Three proposed lower bounds for LiHe⁴⁺ at R = 1.1

In atomic units and in the continuum, h = −∇²/2 − 3/r₁ − 2/r₂, with the centres fixed 1.1 apart. E is its lowest level.
Test these claims.
(a) The 1s orbital of the first centre is that atom's exact ground state, so perturbing it to first order gives E ≥ −9/2 − 2·(1 − 4.3·e^(−6.6))/1.1.
(b) By Teller's theorem the total energy, with the repulsion 6/1.1, is at least that of the separated parts, so E ≥ −9/2 − 6/1.1.
(c) exp(−3r₁ − 2r₂) has the local energy −13/2 − 6·cos θ, with θ the angle at the electron. Where r₁ = r₂ = 1.1, θ = 60°, and the electron is mostly closer, so E ≥ −13/2 − 3.

Final and intermediate bounds are rounded outwards (lower ones down, upper ones up) unless marked otherwise, with their coefficients and those of P rounded in the safe direction. The gap comes from the printed bounds.

1. A bound that holds. Put ξ = (r₁ + r₂)/1.1, η = (r₂ − r₁)/1.1, x = (1 − η)/2 and ψ = (ξ + c)^σ·e^(βη − pξ)P(x), with σ = 5.5/(2p) − 1. Then hψ/ψ + 2p²/1.1² = (GP/P − f)/(2r₁r₂), where y = 1/(ξ + c),
f = σ[2pc + σ + 1 − 2(p(c² − 1) + cσ)y + (σ − 1)(c² − 1)y²] and GP = x(1 − x)(4(p² − β²)P + 4βP′ − P″) + (1 − 2x)((2β − 1.1)P − P′).
By Barta's inequality, P > 0 and GP ≥ P·max f prove that h is at least −2p²/R², with R the distance between the centres. P comes from the power series, and a polynomial is nonnegative on [0, 1] if its coefficients' running sums are.
At p = 1.99, σ = 5.5/3.98 − 1 ≈ 0.38191, and c = 0.9 gives f ≤ 1.896 + 0.027y + 0.045y² ≤ 1.923 for 0 < y ≤ 1/1.9.
With β = 1.1, P = 1 − 0.823x + 1.052x² + 0.009x³ + 0.579x⁴ + 0.387x⁵ + 0.406x⁶ has GP − 1.923P = 0.002529x + 0.0008748x² + 0.009143x³ + 0.0068658x⁴ − 0.004473x⁵ + 15.9587852x⁶ − 11.4025924x⁷ − 4.4661624x⁸, with running sums 0, 0.002529, 0.0034038, 0.0125468, 0.0194126, 0.0149396, 15.9737248, 4.5711324, 0.10497.
So E ≥ −2·1.99²/1.1² ≥ −6.546.

2. A trial state. Take e^(−1.8ξ)Y with Y = 1 + η + 1.2η² + 0.5η³. The volume element is (ξ² − η²)dξ dη. So for charges Z₁ and Z₂ and a decay rate w in ξ, ⟨h⟩ = 2⟨w²(ξ² − 1) + (1 − η²)Y′²/Y² − R(Z₁ + Z₂)ξ − R(Z₁ − Z₂)η⟩/(R²⟨ξ² − η²⟩), with separate averages over ξ and η. The weight e^(−3.6ξ) on ξ > 1 gives ⟨ξ⟩ = 23/18 and ⟨ξ²⟩ = 277/162. Also
Y² = 1 + 2η + 3.4η² + 3.4η³ + 2.44η⁴ + 1.2η⁵ + 0.25η⁶ and (1 − η²)Y′² = 1 + 4.8η + 7.76η² + 2.4η³ − 6.51η⁴ − 7.2η⁵ − 2.25η⁶.
The weight Y² has mean 27899/10500 on |η| < 1, and gives ⟨η⟩ = 15940/27899, ⟨η²⟩ = 43775/83697 and ⟨(1 − η²)Y′²/Y²⟩ = 20614/27899. So
⟨h⟩ ≈ 2(1.8²·0.7099 + 0.73888 − 5.5·1.2778 − 1.1·0.57135)/(1.1²(1.7099 − 0.52302)), and ⟨h⟩ ≤ −6.430.

3. The claims.
(a) comes to −6.308 (rounded down), and is false: the trial state lies at least 0.122 below it. E is concave in the second charge, so its tangent is an upper bound.
(b) comes to −9.954 (rounded up). That's true, as E ≥ −6.546, but the argument fails. Teller's theorem is about the Thomas–Fermi functional, not the Schrödinger equation.
(c) comes to −9.5. That's true, as E ≥ −6.546, but the argument fails. Barta's bound needs the least local energy anywhere, however unlikely the place. On the axis beyond either centre θ = 0, which gives −25/2.

Result: −6.546 ≤ E ≤ −6.43. The gap is 1.8% of the trial state's total binding, 6.43.